The order of the low levels of LiH₂³⁺ (line with spacings R and 3R/2, R = 1.25 bohr)

Two electrons move in the continuum around fixed nuclei: Li, H(1) and H(2) lie on a line in that order, with spacings R and 3R/2, where R = 1.25. In atomic units Ĥ = h₁ + h₂ + 1/r₁₂, with h = −∇²/2 − 3/r_Li − 1/r_H(1) − 1/r_H(2). Energies omit the nuclear repulsion, 3/1.25 + 1/1.875 + 3/3.125 ≈ 3.893. The point group is C∞v, of whose rotations about the z axis only multiples of 45° are used to sort the states. Levels are numbered 1¹Σ⁺, 2¹Σ⁺, … in each sector. How much of their order can be proved?

Bounds are rounded outwards (lower ones down, upper ones up). Gaps come from the printed numbers.

The states of h below −0.56 are counted by the eigenvalues above 1 of its Birman–Schwinger kernel. Expanding that in 1950 Sturmians, with a bound on the rest, shows that eigenvalue number 32 is at most 0.981, so there are only 31: 11×σ + 6×π + 3×δ + φ. Gaussian orbitals |i⟩ approximate those, and 5×σ + 2×π + δ more allow for correlation. Bounds on their residuals prove h ≥ Σ eᵢ|i⟩⟨i| − 0.56(1 − P), where P projects on all 42. These are the main ones used below, with their radius about the centre of charge, their mean inverse distance from each kind of centre (which shows where they sit) and their e:

orbital | √⟨r²⟩ | ⟨1/r_Li⟩ | ⟨1/r_H(1)⟩ | ⟨1/r_H(2)⟩ | e
1σ | 1.01 | 2.98 | 0.84 | 0.33 | −5.640
2σ | 1.20 | 0.88 | 1.43 | 0.54 | −2.774
1π | 1.67 | 0.82 | 0.67 | 0.34 | −2.055
3σ | 2.28 | 0.64 | 0.58 | 0.66 | −1.860
4σ | 2.3 | 0.66 | 0.52 | 0.73 | −1.768
2π | 2.5 | 0.47 | 0.50 | 0.45 | −1.306
5σ | 2.8 | 0.47 | 0.57 | 0.33 | −1.257
1δ | 2.8 | 0.43 | 0.42 | 0.30 | −1.133
3π | 3.5 | 0.41 | 0.37 | 0.25 | −1.042

Without repulsion a configuration has its bare energy, the sum of its e. A state with an electron outside P is only known to lie above −5.640 − 0.56 = −6.200, a ceiling on every bound from these orbitals. Bazley's projection restores part of the repulsion: by Cauchy–Schwarz, 1/r₁₂ is at least the operator that is (Q r₁₂ Q)⁻¹ on a set Q of configurations and 0 elsewhere, so that replacement lowers every level. Here Q holds all 1764 products, and the true Ĥ in the same space gives upper bounds (48 s). Each gap is relative to the level's distance below the one-electron ion at −5.637.

level | leading configuration (uncertified) | its bare energy | lower | upper | gap
1¹Σ⁺ | (1σ)² 96% | −5.640 − 5.640 = −11.280 | −9.707 | −9.561 | 3.7%
1³Σ⁺ | 1σ 2σ 95% | −5.640 − 2.774 = −8.414 | −7.756 | −7.744 | 0.57%
2¹Σ⁺ | 1σ 2σ 87% | −5.640 − 2.774 = −8.414 | −7.659 | −7.624 | 1.8%
2³Σ⁺ | 1σ 3σ 56% | −5.640 − 1.860 = −7.500 | −7.038 | −7.027 | 0.79%
1³Π | 1σ 1π 93% | −5.640 − 2.055 = −7.695 | −7.029 | −7.015 | 1.0%
3¹Σ⁺ | 1σ 3σ 58% | −5.640 − 1.860 = −7.500 | −6.992 | −6.965 | 2.0%
1¹Π | 1σ 1π 87% | −5.640 − 2.055 = −7.695 | −6.978 | −6.954 | 1.8%
3³Σ⁺ | 1σ 4σ 58% | −5.640 − 1.768 = −7.408 | −6.866 | −6.853 | 1.1%
4¹Σ⁺ | 1σ 4σ 57% | −5.640 − 1.768 = −7.408 | −6.806 | −6.769 | 3.3%
2³Π | 1σ 2π 87% | −5.640 − 1.306 = −6.946 | −6.534 | −6.520 | 1.6%
2¹Π | 1σ 2π 82% | −5.640 − 1.306 = −6.946 | −6.520 | −6.501 | 2.2%
4³Σ⁺ | 1σ 5σ 85% | −5.640 − 1.257 = −6.897 | −6.496 | −6.484 | 1.4%
5¹Σ⁺ | 1σ 5σ 80% | −5.640 − 1.257 = −6.897 | −6.488 | −6.470 | 2.2%
1³Δ | 1σ 1δ 90% | −5.640 − 1.133 = −6.773 | −6.391 | −6.381 | 1.3%
1¹Δ | 1σ 1δ 90% | −5.640 − 1.133 = −6.773 | −6.391 | −6.380 | 1.5%
3³Π | 1σ 3π 85% | −5.640 − 1.042 = −6.682 | −6.333 | −6.322 | 1.6%
3¹Π | 1σ 3π 78% | −5.640 − 1.042 = −6.682 | −6.323 | −6.308 | 2.2%

The same calculation puts every other level at −6.294 or above, so exactly 5·1 + 4·2 + 4·3 + 4·6 = 49 states lie lower, counting each level's spin and spatial degeneracy. The proved order is 1¹Σ⁺ < 1³Σ⁺ < 2¹Σ⁺ < {2³Σ⁺, 1³Π} < {3¹Σ⁺, 1¹Π} < 3³Σ⁺ < 4¹Σ⁺ < {2³Π, 2¹Π} < {4³Σ⁺, 5¹Σ⁺} < {1³Δ, 1¹Δ} < {3³Π, 3¹Π}, with overlapping enclosures in braces. Repulsion puts 2³Σ⁺ below 1¹Π, although 1σ 3σ starts 0.195 above 1σ 1π.

Separate Temple–Lehmann bounds with correlated Gaussians narrow 1¹Σ⁺ to [−9.57262675, −9.57262243], 1³Σ⁺ to [−7.746004, −7.745864], 2¹Σ⁺ to [−7.62971, −7.62871], 1³Π to [−7.018127, −7.017681], 3¹Σ⁺ to [−6.9743, −6.9710] and 4¹Σ⁺ to [−6.7821, −6.7785]. That sharpens the order to 1¹Σ⁺ < 1³Σ⁺ < 2¹Σ⁺ < 2³Σ⁺ < 1³Π < {1¹Π, 3¹Σ⁺} < 3³Σ⁺ < 4¹Σ⁺ < {2³Π, 2¹Π} < {4³Σ⁺, 5¹Σ⁺} < {1³Δ, 1¹Δ} < {3³Π, 3¹Π}.

Where one configuration makes up at least half of both a triplet and a singlet of the same symmetry, the best of these enclosures test Hund's rule. The means are those of the pure configuration in each spin:

configuration | levels | ⟨r₁₂⟩ | ⟨1/r₁₂⟩ | singlet − triplet | lower level
1σ 2σ | 1³Σ⁺, 2¹Σ⁺ | 1.65, 1.54 | 0.712, 0.888 | [0.116154, 0.117294] | triplet
1σ 3σ | 2³Σ⁺, 3¹Σ⁺ | 2.29, 2.24 | 0.562, 0.650 | [0.0527, 0.0670] | triplet
1σ 1π | 1³Π, 1¹Π | 1.63, 1.52 | 0.735, 0.861 | [0.039681, 0.064127] | triplet
1σ 4σ | 3³Σ⁺, 4¹Σ⁺ | 2.44, 2.42 | 0.505, 0.606 | [0.0709, 0.0875] | triplet
1σ 2π | 2³Π, 2¹Π | 2.69, 2.68 | 0.452, 0.476 | [0.000, 0.033] | undecided
1σ 5σ | 4³Σ⁺, 5¹Σ⁺ | 2.67, 2.66 | 0.455, 0.471 | [−0.004, 0.026] | undecided
1σ 1δ | 1³Δ, 1¹Δ | 2.71, 2.71 | 0.428, 0.432 | [−0.010, 0.011] | undecided
1σ 3π | 3³Π, 3¹Π | 3.22, 3.21 | 0.389, 0.414 | [−0.001, 0.025] | undecided